A lower bound from overlapping impurity models for an acyclic C₁₄H₁₆ non-Kekulé diradical in the Hubbard model

The molecule is C₁₄H₁₆, with the SMILES [CH2]C([CH2])=C(C=C)C=CC(=C)C=CC=C. Its 14 carbons, numbered in that order, have one π orbital each, and the 13 bonds are 1–2–3, 4–5–6, 7–8–9–10, 11–12–13–14, 2–4, 4–7 and 9–11. The Hamiltonian is H = −t Σ hᵢⱼ + U Σ nᵢ↑nᵢ↓, where hᵢⱼ = Σσ (c†ᵢσ cⱼσ + h.c.) hops along a bond. Here t = 1 and U = 2, so energies are in units of t.

We bound E₀, the lowest energy of this finite lattice model with 14 π electrons, by writing H as small impurity models plus free electrons.

Bounds are rounded outwards (lower ones down, upper ones up). Gaps and their percentages come from the printed numbers.

The Hückel levels are ±2.158, ±1.924, ±1.480, ±1.212, ±0.878, ±0.459 and 0 (twice), so 14 free electrons leave an open shell, with two in the two orbitals at 0. The best determinant found, with Sᶻ = 1, gives −9.919 and a matrix-product state of bond dimension 320 gives E₀ ≤ −10.766. The difference, 0.847, serves as the correlation energy.

Let P be the spin-summed density matrix of free electrons at a temperature τ. For τ = 0.5, the best of seven tried for single atoms, the chemical potential is 0.00 and the occupations, each rounded from its full value, are 1.97, 1.96, 1.90, 1.84, 1.71, 1.43, 1.00 (×2), 0.57, 0.29, 0.16, 0.10, 0.04 and 0.03. In P, atom i is tied to just one other orbital, its bath fᵢ ∝ Σ Pᵢⱼcⱼ over j ≠ i. Since 2n↑n↓ = (n − 1)² + (n − 1), we take from H, for each atom, the two-orbital piece (nᵢ − 1)² − vΣσ(c†ᵢσfᵢσ + h.c.), with fᵢ normalized. What remains has no interaction, and the lowest energies of all the parts add up to a lower bound, although the fᵢ overlap. A piece's lowest energy is 0.5 − √(0.25 + 4v²). Below, fᵢ is row i of 100P, rounded and without its smallest entries, for the first of the equivalent atoms; v is tuned; and the slack is the piece's mean in the symmetry-averaged trial state less its bound.

atoms | fᵢ ∝ | v | energy ≥ | slack
1, 3 | 57c₂ − 8c₇ − 7c₅ | 0.24 | −0.1932 | 0.108
2 | 57c₁ + 57c₃ + 42c₄ − 7c₆ − 6c₈ | 1.01 | −1.5810 | 0.074
4 | 51c₇ + 49c₅ + 42c₂ − 7c₉ | 0.44 | −0.5122 | 0.141
5 | 67c₆ + 49c₄ − 8c₈ − 7c₁ − 7c₃ | 0.72 | −1.0244 | 0.051
6 | 67c₅ − 10c₇ − 7c₂ | 0.31 | −0.2965 | 0.074
7 | 59c₈ + 51c₄ − 10c₆ − 10c₁₀ − 8c₁ − 8c₃ − 8c₁₁ | 0.56 | −0.7266 | 0.060
8 | 59c₇ + 48c₉ − 8c₅ − 8c₁₂ − 6c₂ | 0.41 | −0.4605 | 0.115
9 | 58c₁₀ + 48c₈ + 48c₁₁ − 7c₄ − 7c₁₃ | 0.73 | −1.0433 | 0.077
10 | 58c₉ − 10c₇ − 10c₁₂ + 3c₁₄ | 0.23 | −0.1795 | 0.093
11 | 58c₁₂ + 48c₉ − 12c₁₄ − 8c₇ | 0.38 | −0.4098 | 0.076
12 | 58c₁₁ + 53c₁₃ − 10c₁₀ − 8c₈ | 0.51 | −0.6360 | 0.076
13 | 65c₁₄ + 53c₁₂ − 7c₉ | 0.55 | −0.7084 | 0.050
14 | 65c₁₃ − 12c₁₁ + 3c₁₀ | 0.37 | −0.3931 | 0.044

The 14 pieces add up to at least −8.3577. H's one-body matrix less theirs has eigenvalues e = ±0.871, ±0.615, ±0.309, ±0.061, ±0.028, ±0.001 and 0 (twice), and the remainder is Σ e(n − 1) over those orbitals. With 14 electrons Σ e(n − 1) is at least −3.771, so E₀ ≥ −3.771 − 8.3577 = −12.1287. The 14 pieces' slacks add up to 1.147, which is 84% of the 1.3627 between this and the upper bound.

With P unrounded, τ sets how far the baths reach. A piece can also be a bond with its baths (orthogonalized to it and each other), any one-body terms and tuned shares of U. Each bound is found and verified in about 0.2 s for atoms and 1.0 s for bonds, and gaps are shares of the correlation energy.

τ | neighbours' share of Σ Pᵢⱼ², i ≠ j | E₀ ≥ from 14 atoms | gap | E₀ ≥ from 13 bonds | gap
0.1 | 90% | −12.456 | 200% | −11.340 | 68%
0.2 | 92% | −12.300 | 181% | −11.315 | 65%
0.3 | 94% | −12.161 | 165% | −11.275 | 60%
0.5 | 97% | −12.116 | 159% | −11.186 | 50%
0.7 | 99% | −12.201 | 169% | −11.146 | 45%
1 | 99.5% | −12.345 | 186% | −11.173 | 48%
2 | >99.9% | −12.546 | 210% | −11.288 | 62%

At τ = 0.7, the 15 connected triples with their baths (up to six orbitals, 35 s) give E₀ ≥ −10.968, a gap of 24%. Without baths, the bounds and gaps are −16.222 (644%) for atoms, −14.238 (410%) for bonds, −12.404 (193%) for triples and −11.403 (75%) for connected sets of four. At best, −10.968 ≤ E₀ ≤ −10.766. At other U, the best of those temperatures give:

U | best determinant | E₀ ≤ | τ | E₀ ≥ from atoms | gap | τ | E₀ ≥ from bonds | gap
0.5 | −14.580 | −14.644 | 0.1 | −14.981 | 527% | 0.1 | −14.739 | 148%
1 | −12.957 | −13.210 | 0.2 | −13.913 | 278% | 0.5 | −13.429 | 87%
4 | −6.039 | −7.391 | 1 | −9.327 | 143% | 1 | −7.902 | 38%
8 | −3.191 | −4.238 | 2 | −5.921 | 161% | 2 | −4.651 | 39%